A Robin wall in a quadratic-plus-quartic potential

(a) A particle on x > 0, with ψ′(0) = −2ψ(0), has H = −d²/dx² + V with V = x⁴ − 4x² (ħ²/2m = 1). Enclose its lowest energy E₀.
(b) As in (a), with V = 4x⁴ − 4x².

Bounds are rounded outwards (lower ones down, upper ones up). Gaps and percentages come from the rounded numbers as printed.

(a) The energy is ∫(ψ′² + Vψ²) − 2ψ(0)². Completing the square with any W gives ∫((ψ′ + Wψ)² + Uψ²), with U = V + W′ − W², plus a boundary term. The boundary term is (W(0) − 2)ψ(0)², so W(0) = 2 gives E₀ ≥ inf U.

For W = 2, U = x⁴ − 4x² − 4, and
  U + 8 = x⁴ − 4x² + 4 = (x² − 2)² ≥ 0
so E₀ ≥ −8.

With W = 2 + ax, inf U is largest near a = −1.20. For W = 2 − x, U = x⁴ − 4x² − 1 − (x² − 4x + 4), and
  U + 49/9 = x⁴ − 5x² + 4x + 4/9 = (x − 4/3)²(x² + 8x/3 + 2/9) + (1/9)(x − 2/3)² ≥ 0
so E₀ ≥ −49/9 > −5.45.

Upper bound. In this form of the energy a trial state needs no condition at 0. Take ψ = φ = e^(−2x), so that ψ′/φ = −2. Averaging over the normalized φ², ⟨xⁿ⁺¹⟩/⟨xⁿ⟩ = (n + 1)/4, so ⟨x²⟩ = 1/8 and ⟨x⁴⟩ = 3/32. Then
  kinetic = 4
  potential = ⟨x⁴ − 4x²⟩ = 3/32 − 1/2 = −13/32
Also ψ(0)²/∫φ² = 4, so E₀ ≤ (4 − 13/32 − 8) = −141/32 < −4.40.

So −5.45 ≤ E₀ ≤ −4.40, a gap of 30% of the height above the sum of min V and the bare contact level (3.51). Numerically (uncertified) E₀ ≈ −4.492. On the same scale the lower bounds −8.00 and −5.45 miss it by 100% and 27%, and the upper by 2.6%.

(b) The boundary term is (W(0) − 2)ψ(0)², so W(0) = 2 gives E₀ ≥ inf U.

For W = 2, U = 4x⁴ − 4x² − 4, and
  U + 5 = 4x⁴ − 4x² + 1 = 4(x² − 1/2)² ≥ 0
so E₀ ≥ −5.

With W = 2 + ax, inf U is largest near a = −0.409. For W = 2 − 2x/5, U = 4x⁴ − 4x² − 2/5 − (4x²/25 − 8x/5 + 4), and
  U + 133/30 = 4x⁴ − 104x²/25 + 8x/5 + 1/30 = (x − 3/5)²(4x² + 385x/81 + 5/54) + 19x³/405 + x²/90 ≥ 0
so E₀ ≥ −133/30 > −4.434.

Upper bound. Take ψ = (1 + x/2)φ with φ = e^(−5x/2), so that ψ′/φ = −5x/4 − 2. Averaging over the normalized φ², ⟨xⁿ⁺¹⟩/⟨xⁿ⟩ = (n + 1)/5, so ⟨x⟩ = 1/5, ⟨x²⟩ = 2/25, ⟨x³⟩ = 6/125, ⟨x⁴⟩ = 24/625, ⟨x⁵⟩ = 24/625 and ⟨x⁶⟩ = 144/3125. Then
  norm = ⟨x²/4 + x + 1⟩ = 1/50 + 1/5 + 1 = 61/50
  kinetic = ⟨25x²/16 + 5x + 4⟩ = 1/8 + 1 + 4 = 41/8
  potential = ⟨x⁶ + 4x⁵ + 3x⁴ − 4x³ − 4x²⟩ = 144/3125 + 96/625 + 72/625 − 24/125 − 8/25 = −616/3125
Also ψ(0)²/∫φ² = 5, so E₀ ≤ (41/8 − 616/3125 − 10)/(61/50) < −4.157.

So −4.434 ≤ E₀ ≤ −4.157, a gap of 35% of the height above the sum of min V and the bare contact level (0.793). Numerically (uncertified) E₀ ≈ −4.2069. On the same scale the lower bounds −5.000 and −4.434 miss it by 100% and 29%, and the upper by 6.3%.